CH⁶⁺ at a bond length of 1: a lower bound from the local energy, built term by term

An electron moves around two fixed nuclei on the z axis: A, of charge 6, at z = −0.5, and B, of charge 1, at z = 0.5. Its distances are a from A and b from B. E is the ground-state energy. In atomic units, without the constant Coulomb energy between A and B,
  H = −∇²/2 + V, with V = −6/a − 1/b.
A large variational calculation gives E ≈ −19.0019 (computed), and the continuum starts at 0. The task is to prove a lower bound without a basis set.

The configurations are |a − b| ≤ 1 ≤ a + b. Let c = (a² + b² − 1)/(2ab), the cosine of the angle between the directions to A and B. The lowest state is unique and has no nodes, so it is a function of a and b. With Δ = ∇²,
  |∇a|² = 1, |∇b|² = 1, ∇a·∇b = c, Δa = 2/a, Δb = 2/b.

The local energy of φ = exp(−S) is
  W = Hφ/φ = V + ΔS/2 − |∇S|²/2.
For any state ψ of this form, integration by parts gives ⟨ψ|H − W|ψ⟩ = ∫|∇ψ − ψ∇φ/φ|²/2 ≥ 0, so E ≥ inf W (Barta's inequality). Here S must be finite inside the region. It may have cusps, but no kink across a surface, which would add a delta function to W. W is concave in the coefficients of S, so optimizing them is a convex problem with one constraint for each configuration, and only a few constraints are active. Adding a multiple of f to S changes W at the rate Δf/2 − ∇S·∇f. It can raise the best bound by at most its coefficient times the sum of these rates, weighted by the active constraints' Lagrange multipliers. Limits are for ε → 0⁺. Where W diverges, the constraint is that its leading coefficient is not negative, and the rates are those of that coefficient. The rates use the printed coefficients. Multipliers and optimized values are only computed. The multipliers add up to 1, apart from those where W diverges, and negligible ones are left out. “Proved” means that W ≥ the bound, with its denominators cleared, was verified rigorously for all configurations by Bernstein subdivision. Proved bounds are rounded down, and the gaps and their percentages come from the bounds and E as printed.

Start with S = αa + βb, for which
  W = (α − 6)/a + (β − 1)/b − α²/2 − β²/2 − αβc.
With β = 1 and α = 6, E ≥ −24.5 is proved, which leaves a gap of 5.5 to the computed E.
At the optimum, the active constraints are:
  (1) a = 0.2, b = 1.2 (on the axis, on the side of A): W = −α²/2 − αβ − β²/2 + 5α + 5β/6 − 185/6, multiplier 1
  (2) a = 1 + ε, b = ε (at B): εW → β − 1, multiplier 6.2
  (3) a = ε, b = 1 + ε (at A): εW → α − 6, multiplier 2
Constraint (1) lies on a = b − 1, where
  W = (β − 1)/b − (α + β)²/2 + (α − 6)/(b − 1).

Each new term comes from a scan of simple ones, with constants sized from the variational wave function. Every candidate in turn is added, with all the coefficients roughly optimized, and one is picked by how much of the gap it closes, with a penalty for a long Δf. The other candidates shown are sampled afterwards, favouring those that gain, but leaving out any that beat it or nearly tie. Pairs of the candidates shown are tried too, though some may be skipped. A pair is kept only if it looks clearly better than those tried that include the term picked and have no tiny coefficient. The search also tries dropping a term that it added earlier, or changing any constant in it. These tries are reported only when they are adopted.

Round 1. About 25 candidates are tried for a term γf, including these:
  f = ln(3 + b²), Δf = 6/(3 + b²) − 4b²/(3 + b²)².
  f = a/(a + b), Δf = 2/(a(a + b)) − 2(2 + c)/(a + b)² − 2a/(b(a + b)²) + 4a(1 + c)/(a + b)³.
  f = ln(2 + (a − b)²), Δf = 4(a − b)/(a(2 + (a − b)²)) − 4(a − b)/(b(2 + (a − b)²)) + 4(1 − c)/(2 + (a − b)²) + 8(a − b)²(c − 1)/(2 + (a − b)²)².
  f = b/(1 + a), Δf = 2/(b(1 + a)) − 2b/(a(1 + a)²) − 2c/(1 + a)² + 2b/(1 + a)³.
  f = (a − b)⁵, Δf = 10(a − b)⁴/a − 10(a − b)⁴/b + 40(1 − c)(a − b)³.
One more from the sample is left out, because its weighted sum of rates is unreliable.
With all the coefficients optimized again:
  f | rates at (1), (2), (3) | weighted sum | best γ | bound
  ln(3 + b²) | −3.3, 0, 0 | −3.3 | no gain (meaning under about 1% of what is left to gain)
  a/(a + b) | −1.3, −1, 1 | −5.5 | no gain
  ln(2 + (a − b)²) | −2.8, −0.67, −0.67 | −8.3 | −0.72 | −19.2
  b/(1 + a) | −3.5, 0.5, −1 | −2.4 | −1.7 | −21.1
  (a − b)⁵ | 20.8, −5, 5 | −0.2 | no gain
Keep ln(2 + (a − b)²), so that S = αa + βb + γ ln(2 + (a − b)²).
With γ = −0.72, β = 0.53 and α = 5.54, E ≥ −19.2 is proved, which leaves a gap of 0.20.
At the optimum, the active constraints are:
  (1) a = 0.164, b = 1.015 (on the side of A): multiplier 0.98
  (2) a = 1.09, b = 0.09 (on the axis, on the side of B): multiplier 0.02
Constraint (2) lies on a = 1 + b, where
  W = (3β − 2γ − 3)/(3b) − (α + β)²/2 + (3α + 2γ − 18)/(3(1 + b)).

Round 2. About 25 candidates are tried for a term δf, including these:
  f = ln(0.2 + (a − b)²), Δf = 4(a − b)/(a(0.2 + (a − b)²)) − 4(a − b)/(b(0.2 + (a − b)²)) + 4(1 − c)/(0.2 + (a − b)²) + 8(a − b)²(c − 1)/(0.2 + (a − b)²)².
  f = b²/(1 + b), Δf = 6/(1 + b) − 6b/(1 + b)² + 2b²/(1 + b)³.
  f = (a − b)², Δf = 12 − 4a/b − 4b/a − 4c.
  f = b²/(3 + b), Δf = 6/(3 + b) − 6b/(3 + b)² + 2b²/(3 + b)³.
  f = ln(0.3 + ab), Δf = −10(3 − 9a² − 9b² − 10a³b − 10ab³)/(ab(3 + 10ab)²).
With all the coefficients optimized again:
  f | rates at (1), (2) | weighted sum | best δ | bound
  ln(0.2 + (a − b)²) | −1.4, −17 | −1.7 | −0.075 | −19.091
  b²/(1 + b) | 0.030, 1.6 | 0.061 | no gain
  (a − b)² | 1.3, −20 | 0.87 | 0.083 | −19.149
  b²/(3 + b) | 0.085, 0.59 | 0.095 | 0.22 | −19.187
  ln(0.3 + ab) | −2.0, 11 | −1.7 | −0.015 | −19.176
Keep ln(0.2 + (a − b)²), so that S = αa + βb + γ ln(2 + (a − b)²) + δ ln(0.2 + (a − b)²).
With δ = −0.07, γ = −0.55, β = 0.524 and α = 5.523, E ≥ −19.093 is proved, which leaves a gap of 0.091.
At the optimum, the active constraints are:
  (1) a = 0.256, b = 0.922 (on the side of A): multiplier 0.704
  (2) a = 0.09, b = 1.09 (on the axis, on the side of A): multiplier 0.29
  (3) a = 1.1, b = 0.1 (on the axis, on the side of B): multiplier 0.006

Round 3. Try other constants in the term ln(2 + (a − b)²), written as ln((a − b)² + k):
  k = 0.3: −19.296
  k = 1: −19.142
  k = 5: −19.069
  k = 10: −19.082
Keep k = 5, so that S = αa + βb + γ ln(5 + (a − b)²) + δ ln(0.2 + (a − b)²).
With δ = −0.112, γ = −0.9, β = 0.52 and α = 5.52, E ≥ −19.071 is proved, which leaves a gap of 0.069.
At the optimum, the active constraints are:
  (1) a = 0.149, b = 1.031 (on the side of A): multiplier 0.825
  (2) a = 0.44, b = 0.75 (on the side of A): multiplier 0.17
  (3) a = 1.1, b = 0.1 (on the axis, on the side of B): multiplier 0.005

Round 4. About 20 candidates are tried for a term ηf, including these:
  f = a²/(0.3 + a²), Δf = 6/(0.3 + a²) − 14a²/(0.3 + a²)² + 8a⁴/(0.3 + a²)³.
  f = b/(0.3 + a), Δf = 2/(b(0.3 + a)) − 2b/(a(0.3 + a)²) − 2c/(0.3 + a)² + 2b/(0.3 + a)³.
  f = ln(0.3 + b²), Δf = 6/(0.3 + b²) − 4b²/(0.3 + b²)².
  f = ln(0.3 + ab).
  f = ln(0.1 + ab), Δf = −10(1 − 3a² − 3b² − 10a³b − 10ab³)/(ab(1 + 10ab)²).
With all the coefficients optimized again:
  f | rates at (1), (2), (3) | weighted sum | best η | bound
  a²/(0.3 + a²) | 2.7, −4.5, −1.8 | 1.5 | 0.0076 | −19.059
  b/(0.3 + a) | 4.8, 12, 2.6 | 6.0 | 0.0013 | −19.062
  ln(0.3 + b²) | −1.5, 5.4, 5.6 | −0.29 | −0.080 | −19.056
  ln(0.3 + ab) | −0.88, −3.1, 7.5 | −1.2 | −0.0071 | −19.063
  ln(0.1 + ab) | −5.6, −5.0, 6.7 | −5.4 | −0.0013 | −19.063
Keep ln(0.3 + b²), so that S = αa + βb + γ ln(5 + (a − b)²) + δ ln(0.2 + (a − b)²) + η ln(0.3 + b²).
With η = −0.08, δ = −0.11, γ = −0.98, β = 0.667 and α = 5.5, E ≥ −19.058 is proved, which leaves a gap of 0.056.
At the optimum, the active constraints are:
  (1) a = 0.154, b = 0.992 (on the side of A): multiplier 0.64
  (2) a = 0.164, b = 1.164 (on the axis, on the side of A): multiplier 0.24
  (3) a = 0.33, b = 0.67 (between A and B, on the side of A): multiplier 0.11
  (4) a = 1.2, b = 0.2 (on the axis, on the side of B): multiplier 0.01

Round 5. About 15 candidates are tried for a term ζf, including these:
  f = b/(0.3 + a).
  f = a/(a + b).
  f = (a − b)⁵.
  f = a²/(0.3 + a²).
  f = ab/(0.3 + ab), Δf = −30(3 − 9a² − 10ab − 9b² + 10a³b + 10ab³)/(ab(3 + 10ab)³).
  f = (a − b)²/(0.2 + (a − b)²), Δf = 10(1 − 18a² + 36ab − 18b² + 5a⁴ − 20a³b + 30a²b² − 20ab³ + 5b⁴)/(ab(1 + 5a² − 10ab + 5b²)³).
  f = ln(0.3 + ab).
With all the coefficients optimized again:
  f | rates at (1), (2), (3), (4) | weighted sum | best ζ | bound
  b/(0.3 + a) | 9.8, −4.4, 21, −0.63 | 7.5 | 0.0017 | −19.045
  a/(a + b) | −0.29, −0.34, −4.2, 0.85 | −0.72 | −0.027 | −19.040
  (a − b)⁵ | −12, 26, −2.2, −21 | −1.9 | −0.00059 | −19.055
  a²/(0.3 + a²) | 2.5, 1.9, −3.3, −1.5 | 1.7 | 0.0097 | −19.041
  ab/(0.3 + ab) | −2.3, −4.2, −0.71, −5.1 | −2.6 | −0.0054 | −19.043
  (a − b)²/(0.2 + (a − b)²) | −0.89, −1.5, 9.8, −1.2 | 0.14 | no gain
  ln(0.3 + ab) | −1.1, −3.3, −1.0, −5.8 | −1.7 | −0.0095 | −19.045
Keep a/(a + b), so that S = αa + βb + γ ln(5 + (a − b)²) + δ ln(0.2 + (a − b)²) + η ln(0.3 + b²) + ζa/(a + b).
With ζ = −0.027, η = −0.06, δ = −0.117, γ = −0.98, β = 0.647 and α = 5.507, E ≥ −19.043 is proved, which leaves a gap of 0.041.

So far, S = 5.507a + 0.647b − 0.98 ln(5 + (a − b)²) − 0.117 ln(0.2 + (a − b)²) − 0.06 ln(0.3 + b²) − 0.027a/(a + b)
gives E ≥ −19.043. The gap is 0.75% of the first one, and 0.22% of the binding energy. Optimized, all the terms give −19.040, and leaving out one that was added earlier would give:
  without ln(5 + (a − b)²): −20.25
  without ln(0.2 + (a − b)²): −19.29
  without ln(0.3 + b²): −19.057

The search went further. Those steps are left out, as each gained little or was not proved, but they did lead to a better bound. The best one proved is E ≥ −19.038, which leaves a gap of 0.036, and comes from
  S = 5.5113a + 0.6424b − 0.995 ln(5 + (a − b)²) − 0.115 ln(0.2 + (a − b)²) − 0.059 ln(0.3 + b²) − 0.03a/(a + b) − 0.0009(a − b)⁵.